He⁺ in a spherical cavity with a harmonic potential and a Neumann wall: Temple and Lehmann bounds

In atomic units, H = −½∇² − 2/r + 0.125r² acts in the 3D continuum region r < 1.5, with ∂ψ/∂r = 0 at r = 1.5. Enclose E, the lowest level with ℓ = 0. Levels are counted within that sector.

Bounds, including intermediate ones, are rounded outwards (lower ones down, upper ones up). Gaps and percentages come from the printed numbers.

If E < ρ ≤ E₂, the second level, then (H − E)(H − ρ) ≥ 0. That gives Temple's E ≥ ⟨H⟩ − variance/(ρ − ⟨H⟩) whenever ⟨H⟩ < ρ. A polynomial with one node whose local energy Hψ/ψ is proved to exceed 0.52 shows that E₂ does too. Rounding down, take ρ = 0.5.

Put r = 1.5x and write the radial function as f(x). On 0 < x < 1,
  Hf = [−64x f″ − 128f′ − (384 − 81x³)f]/(288x).
The measure is x² dx, and f needs f′(1) = 0. The first three basis functions are
  f₁ = 1,  Hf₁ = −(4/3)/x + (9/32)x²
  f₂ = 2x − x²,  Hf₂ = −(8/9)/x − 4/3 + (4/3)x + (9/16)x³ − (9/32)x⁴
  f₃ = 3x² − 2x³,  Hf₃ = −4 + (4/3)x + (8/3)x² + (27/32)x⁴ − (9/16)x⁵
i, j | ⟨fᵢ, fⱼ⟩ | ⟨fᵢ, Hfⱼ⟩ | ⟨Hfᵢ, Hfⱼ⟩
1, 1 | 1/3 | −293/480 | 103321/64512
1, 2 | 3/10 | −253/504 | 735419/552960
2, 2 | 29/105 | −24671/60480 | 792065/709632
1, 3 | 4/15 | −5597/13440 | 512879/483840
2, 3 | 1/4 | −4469/13440 | 59036783/63866880
3, 3 | 29/126 | −9563/36960 | 60842713/69189120

Alone, f₁ has ⟨H⟩ = −293/160 ≈ −1.8313 and variance 1.451. Subtracting 1.451/2.331 ≈ 0.6225 gives E ≥ −2.454.
The 2×2 secular equation 419328ε² + 685664ε − 606979 = 0 has roots −2.2721 and 0.63705 (rounded up), so E ≤ −2.2721. Lehmann's vector, which maximizes the Temple bound, is near
  f = f₂ = 2x − x²,
  Hf = −(8/9)/x − 4/3 + (4/3)x + (9/16)x³ − (9/32)x⁴,
with ⟨H⟩ = −24671/16704 ≈ −1.477 and variance 1.860. Subtracting 1.860/1.977 ≈ 0.941 gives E ≥ −2.418.
The 3×3 secular equation ε³ − 7.22205ε² − 17.4253ε + 11.0494 ≈ 0 has roots −2.3236, 0.52729 and 9.0184 (rounded up), so E ≤ −2.3236. Lehmann's vector is near
  f = 2f₁ − 2f₂ + f₃ = 2 − 4x + 5x² − 2x³,
  Hf = −(8/9)/x − 4/3 − (4/3)x + (155/48)x² − (9/8)x³ + (45/32)x⁴ − (9/16)x⁵,
with ⟨H⟩ ≈ −1.947 and variance 1.147. Subtracting 1.147/2.447 ≈ 0.469 gives E ≥ −2.416.

More polynomials close the gap, which is given relative to Δ = E₂ − E ≈ 2.86:
functions | Ritz upper | Temple with Ritz's vector | Lehmann lower | gap/Δ | seconds
1 | −1.83 | −2.46 | −2.46 | 0.22 | 0.001
2 | −2.27 | −2.69 | −2.42 | 0.052 | 0.002
3 | −2.323 | −2.426 | −2.412 | 0.031 | 0.003
4 | −2.3292 | −2.3358 | −2.3338 | 0.0016 | 0.004
6 | −2.3294324 | −2.3294410 | −2.3294370 | 1.6e-6 | 0.007
8 | −2.3294325055 | −2.3294325089 | −2.3294325071 | 5.6e-10 | 0.01

At ρ = 0.5, raising the lower bound from −2.412 to −2.3294325071 closes 93% of the 3-function gap.

Local-energy bounds on the lowest level at four values of ℓ:
ℓ | lower | upper
0 | −2.3295 | −2.3294
1 | −0.6550 | −0.6549
2 | 1.0097 | 1.0098
3 | 3.1284 | 3.1285
So E lies below every level of ℓ = 1, 2 and 3.